26 free fermions in a polyomino of 13 squares

· A · · ·
B C D E F
G H I J K
· L M · ·

A to M are unit squares. Spinless fermions fill the lowest 26 levels λₙ of the continuum −∇² in their union, which has hard walls. Bound each level and the total energy. Which level is sin πx sin πy?

Bounds are rounded outwards (lower ones down, upper ones up). Gaps and percentages come from the printed bounds.

With area 13, the Li–Yau bound on the sum is 2π×26²/13 ≥ 326.7. Cutting the region into rectangles, and freeing each side that isn't entirely wall, lowers every level. A rectangle's levels are π² times the sum of (half-waves/length)² along x and y:

piece | size | hard on | levels/π²
A | 1×1 | left, right, top | 1 + (1/2)² = 5/4; too high: 1 + (3/2)² = 13/4
BG | 1×2 | left, bottom, top | (1/2)² + (1/2)² = 1/2; (1/2)² + 1 = 5/4; (1/2)² + (3/2)² = 5/2; (3/2)² + (1/2)² = 5/2; too high: (3/2)² + 1 = 13/4
CDHILM | 2×3 | bottom | 0 + (1/6)² = 1/36; 0 + (1/2)² = 1/4; (1/2)² + (1/6)² = 5/18; (1/2)² + (1/2)² = 1/2; 0 + (5/6)² = 25/36; (1/2)² + (5/6)² = 17/18; 1 + (1/6)² = 37/36; 1 + (1/2)² = 5/4; 0 + (7/6)² = 49/36; (1/2)² + (7/6)² = 29/18; 1 + (5/6)² = 61/36; 0 + (3/2)² = 9/4; (3/2)² + (1/6)² = 41/18; 1 + (7/6)² = 85/36; (1/2)² + (3/2)² = 5/2; (3/2)² + (1/2)² = 5/2; too high: (3/2)² + (5/6)² = 53/18
EFJK | 2×2 | right, bottom, top | (1/4)² + (1/2)² = 5/16; (3/4)² + (1/2)² = 13/16; (1/4)² + 1 = 17/16; (3/4)² + 1 = 25/16; (5/4)² + (1/2)² = 29/16; (1/4)² + (3/2)² = 37/16; too high: (5/4)² + 1 = 41/16

Hard partitions raise every level:

piece | size | levels/π²
A | 1×1 | 1 + 1 = 2; too high: 1 + 2² = 5
BCDEFGHIJK | 5×2 | (1/5)² + (1/2)² = 29/100; (2/5)² + (1/2)² = 41/100; (3/5)² + (1/2)² = 61/100; (4/5)² + (1/2)² = 89/100; (1/5)² + 1 = 26/25; (2/5)² + 1 = 29/25; 1 + (1/2)² = 5/4; (3/5)² + 1 = 34/25; (4/5)² + 1 = 41/25; (6/5)² + (1/2)² = 169/100; 1 + 1 = 2; (7/5)² + (1/2)² = 221/100; (1/5)² + (3/2)² = 229/100; (2/5)² + (3/2)² = 241/100; (6/5)² + 1 = 61/25; (3/5)² + (3/2)² = 261/100; (8/5)² + (1/2)² = 281/100; (4/5)² + (3/2)² = 289/100; (7/5)² + 1 = 74/25; 1 + (3/2)² = 13/4; (9/5)² + (1/2)² = 349/100; (8/5)² + 1 = 89/25; too high: (6/5)² + (3/2)² = 369/100
LM | 2×1 | (1/2)² + 1 = 5/4; 1 + 1 = 2; (3/2)² + 1 = 13/4; too high: (1/2)² + 2² = 17/4

Crouzeix–Raviart levels μₙ on triangles of diameter at most h give 1/λₙ ≤ 1/μₙ + (0.1893h)² (Liu). This proves λ₃₁ ≥ 38.5, which lets the Lehmann–Goerisch method turn 30 piecewise polynomial Ritz functions into lower bounds. Level by level, there are four lower bounds and two upper ones:

n | ≥ cut | ≥ enclosing 5×4 box | ≥ Liu | ≥ Lehmann | ≤ Ritz | ≤ partitioned
1 | 0.27 | 1.01 | 2.11 | 2.12247 | 2.12248 | 2.87
2 | 2.46 | 2.19 | 3.73 | 3.74799 | 3.74800 | 4.05
3 | 2.74 | 2.86 | 5.19 | 5.21754 | 5.21755 | 6.03
4 | 3.08 | 4.04 | 6.17 | 6.20271 | 6.20272 | 8.79
5 | 4.93 | 4.16 | 8.47 | 8.51743 | 8.51745 | 10.27
6 | 4.93 | 5.94 | 9.58 | 9.66752 | 9.66756 | 11.45
7 | 6.85 | 6.02 | 10.26 | 10.32437 | 10.32439 | 12.34
8 | 8.01 | 6.93 | 11.53 | 11.59639 | 11.59640 | 12.34
9 | 9.32 | 7.13 | 12.62 | 12.69611 | 12.69613 | 13.43
10 | 10.14 | 8.78 | 14.24 | 14.35857 | 14.35861 | 16.19
11 | 10.48 | 9.10 | 14.76 | 14.86519 | 14.86521 | 16.68
12 | 12.33 | 10.26 | 15.96 | 16.06402 | 16.06404 | 19.74
13 | 12.33 | 10.48 | 16.42 | 16.54696 | 16.54698 | 19.74
14 | 12.33 | 11.44 | 19.07 | 19.26759 | 19.26764 | 19.74
15 | 13.43 | 11.86 | 19.60 | 19.73920 | 19.73921 | 21.82
16 | 15.42 | 12.33 | 21.27 | 21.48818 | 21.48823 | 22.61
17 | 15.90 | 13.42 | 22.14 | 22.39637 | 22.39646 | 23.79
18 | 16.72 | 14.82 | 22.44 | 22.67871 | 22.67879 | 24.09
19 | 17.88 | 15.42 | 23.86 | 24.13749 | 24.13759 | 25.76
20 | 22.20 | 15.81 | 25.68 | 25.96697 | 25.96720 | 27.74
21 | 22.48 | 16.18 | 27.06 | 27.39974 | 27.39994 | 28.53
22 | 22.82 | 16.67 | 27.09 | 27.45601 | 27.45623 | 29.22
23 | 23.30 | 17.00 | 27.69 | 28.03283 | 28.03321 | 32.08
24 | 24.67 | 18.97 | 28.65 | 28.97729 | 28.97780 | 32.08
25 | 24.67 | 19.73 | 29.93 | 30.28420 | 30.28507 | 34.45
26 | 24.67 | 19.76 | 31.73 | 32.18351 | 32.18432 | 35.14

Below, bracketing sums the cut and partitioned columns, and the finer Liu row and the last row sum theirs. The other rows are separate runs. Rows with a polynomial degree use Lehmann–Goerisch and Ritz, on meshes that are plain or graded towards the re-entrant corners. Liu's totals are compared with the last upper bound.

method | size | total ≥ | total ≤ | gap/upper | time
bracketing | 4 and 3 pieces | 344 | 511 | 33% | –
Liu, h = 0.35 | 588 edges | 401.8 | – | 13% | 80 ms
Liu, h = 0.088 | 9840 edges | 457.2 | – | 1.0% | 2.2 s
degree 2 | 173 functions | no bound, as Ritz value 30 is 39.89 | 484.5 | – | 20 ms
degree 3 | 415 functions | 457.3 | 463.5 | 1.3% | 70 ms
degree 3, graded | 823 functions | 459.7 | 462.8 | 0.67% | 0.1 s
degree 5, graded | 3531 functions | 461.9353 | 461.9393 | 0.00087% | 0.5 s

The function sin πx sin πy vanishes on every grid line, so 2π² = 19.739… is an exact level. Only the enclosure of λ₁₅ contains it, so it is that level, and simple. It has 13 nodal domains, where Courant's theorem allows 15.